Three lower bounds compared for a cosh-type well in two-dimensional hyperbolic space

(a) A particle in two-dimensional hyperbolic space of curvature −1 has H = −∇² + V with V = (1/2) cosh⁴r − 2 sech²r (ħ²/2m = 1), where r is the distance from a fixed point. E₀ is its lowest energy. Bound E₀ by a solvable potential, by a factorization and by Temple's inequality.
(b) As in (a), with V = (1/2) cosh⁴r − 16 sech²r.

Bounds are rounded outwards (lower ones down, upper ones up), and energy variances are rounded up. Gaps, percentages and ratios of misses come from the rounded numbers as printed.

(a) The ground state has no node, so work among radial states. Here ∇²ψ = ψ″ + ψ′ coth r, with weight sinh r. Put y = sech²r ∈ (0, 1], so that y′ = −2y tanh r, tanh²r = 1 − y and V = 1/(2y²) − 2y.

The Pöschl–Teller potential V₀ = −6y has levels eₙ = 1/4 − (3/2 − 2n)² for n < 3/4, and a continuum from 1/4. Since
  y²(V − V₀ − 15/4) = 1/2 − 15y²/4 + 4y³ = (y − 5/8)²(5/4 + 4y) + 3/256 ≥ 0
min–max gives E₀ ≥ −2 + 15/4 = 7/4.

For real W(r), integrating ‖ψ′ + Wψ‖² by parts gives H = A†A + U, with A = d/dr + W and U = V + div W − W², where div W = W′ + W coth r. As A†A ≥ 0, E₀ ≥ inf U, and a number lies under U if the difference can be written with no negative term. With W = (a/y + b) tanh r, U = (1/2 − a²)/y² + (a² − 2ab + 3a)/y + 2ab − b² − a + b + (b² + b − 2)y, and inf U is largest near a = 0.707 and b = 1.41. For W = (7/(10y) + 7/5) tanh r,
  div W = 21/(10y) + 7/10 + 7y/5 and W² = 49/(100y²) + 147/(100y) − 49y/25
  U = 1/(100y²) + 63/(100y) + 7/10 + 34y/25
  y²(U − 64/25) = 1/100 + 63y/100 − 93y²/50 + 34y³/25 = (34/25)y(y − 93/136)² + (1/100 − 81y/13600) ≥ 0
so E₀ ≥ 64/25 = 2.56.

Let E₁ be the next level in this sector. The Pöschl–Teller potential V₀ = −20y has levels eₙ = 1/4 − (7/2 − 2n)² for n < 7/4, and a continuum from 1/4. Since
  y²(V − V₀ − 81/8) = 1/2 − 81y²/8 + 18y³ = (y − 3/8)²(27/8 + 18y) + 13/512 ≥ 0
min–max gives E₁ ≥ −2 + 81/8 = 65/8. If E₁ ≥ ρ, then (H − E₀)(H − ρ) ≥ 0, so a state of mean energy η < ρ and variance σ² gives Temple's bounds η − σ²/(ρ − η) ≤ E₀ ≤ η.

For ψ = φ = sech⁵r, (H + 20)ψ = (1/(2y²) + 28y)φ. Averaging over the normalized φ², ⟨yⁿ⁺¹⟩/⟨yⁿ⟩ = (2n + 9)/(2n + 11), so ⟨1/y⁴⟩ = 9, ⟨1/y²⟩ = 9/5, ⟨1/y⟩ = 9/7, ⟨y⟩ = 9/11 and ⟨y²⟩ = 9/13. Then
  (ψ, (H + 20)ψ) = ⟨1/(2y²) + 28y⟩ = 9/10 + 252/11 = 2619/110
  ‖(H + 20)ψ‖² = ⟨1/(4y⁴) + 28/y + 784y²⟩ = 9/4 + 36 + 7056/13 = 30213/52
so η = −20 + 2619/110 = 419/110 and σ² = 30213/52 − (2619/110)² < 14.2. Thus E₀ ≥ 419/110 − 14.2/(65/8 − 419/110) > 0.51.

So 2.56 ≤ E₀ ≤ 3.81, a gap of 30% of the zero-point energy (4.20). Numerically (uncertified) E₀ ≈ 2.695. On the same scale the lower bounds 1.75, 2.56 and 0.51 miss it by 23%, 3.2% and 52%, and the upper by 27%. Here the factorization comes 0.945/0.135 = 7.0 times closer than the solvable potential.

(b) Put y = sech²r ∈ (0, 1], so that y′ = −2y tanh r, tanh²r = 1 − y and V = 1/(2y²) − 16y.

The Pöschl–Teller potential V₀ = −285y/16 has levels eₙ = 1/4 − (13/4 − 2n)² for n < 13/8, and a continuum from 1/4. Since
  y²(V − V₀ − 111/50) = 1/2 − 111y²/50 + 29y³/16 = (y − 4/5)²(1/2 + 29y/16) + (9/50)(1 − y)² ≥ 0
min–max gives E₀ ≥ −165/16 + 111/50 = −3237/400.

With W = (a/y + b) tanh r, U = (1/2 − a²)/y² + (a² − 2ab + 3a)/y + 2ab − b² − a + b + (b² + b − 16)y, and inf U is largest near a = 0.425 and b = 3.41. For W = (5/(12y) + 41/12) tanh r,
  div W = 5/(4y) + 3 + 41y/12 and W² = 25/(144y²) + 385/(144y) + 1271/144 − 1681y/144
  U = 47/(144y²) − 205/(144y) − 839/144 − 131y/144
  y²(U + 7027/896) = 47/144 − 205y/144 + 16259y²/8064 − 131y³/144 = (y − 7/12)²(23101/24192 − 131y/144) + 725/497664 ≥ 0
so E₀ ≥ −7027/896 > −7.843.

The Pöschl–Teller potential V₀ = −30y has levels eₙ = 1/4 − (9/2 − 2n)² for n < 9/4, and a continuum from 1/4. Since
  y²(V − V₀ − 42/5) = 1/2 − 42y²/5 + 14y³ = (y − 2/5)²(14/5 + 14y) + 13/250 ≥ 0
min–max gives E₁ ≥ −6 + 42/5 = 12/5.

For ψ = (1 − y/2)φ with φ = (sech r)^(11/2), (H + 8)ψ = (1/(2y²) − 1/(4y) − 67/4 + 321y/8 − 191y²/8)φ. Averaging over the normalized φ², ⟨yⁿ⁺¹⟩/⟨yⁿ⟩ = (n + 5)/(n + 6), so ⟨1/y⁴⟩ = 5, ⟨1/y³⟩ = 5/2, ⟨1/y²⟩ = 5/3, ⟨1/y⟩ = 5/4, ⟨y⟩ = 5/6, ⟨y²⟩ = 5/7, ⟨y³⟩ = 5/8 and ⟨y⁴⟩ = 5/9. Then
  ‖ψ‖² = ⟨1 − y + y²/4⟩ = 1 − 5/6 + 5/28 = 29/84
  (ψ, (H + 8)ψ) = ⟨1/(2y²) − 1/(2y) − 133/8 + 97y/2 − 703y²/16 + 191y³/16⟩ = 5/6 − 5/8 − 133/8 + 485/12 − 3515/112 + 955/128 = 69/896
  ‖(H + 8)ψ‖² = ⟨1/(4y⁴) − 1/(4y³) − 267/(16y²) + 97/(2y) + 1893/8 − 5329y/4 + 154229y²/64 − 61311y³/32 + 36481y⁴/64⟩ = 5/4 − 5/8 − 445/16 + 485/8 + 1893/8 − 26645/24 + 771145/448 − 306555/256 + 182405/576 = 5723/16128
so η = −8 + (69/896)/(29/84) = −7217/928 and σ² = (5723/16128)/(29/84) − (207/928)² < 0.979. Thus E₀ ≥ −7217/928 − 0.979/(12/5 + 7217/928) > −7.874.

So −7.843 ≤ E₀ ≤ −7.776, a gap of 0.87% of the zero-point energy (7.69). Numerically (uncertified) E₀ ≈ −7.8072. On the same scale the lower bounds −8.093, −7.843 and −7.874 miss it by 3.7%, 0.47% and 0.87%, and the upper by 0.41%. Here the factorization comes 0.0668/0.0358 ≈ 1.9 times closer than Temple's inequality.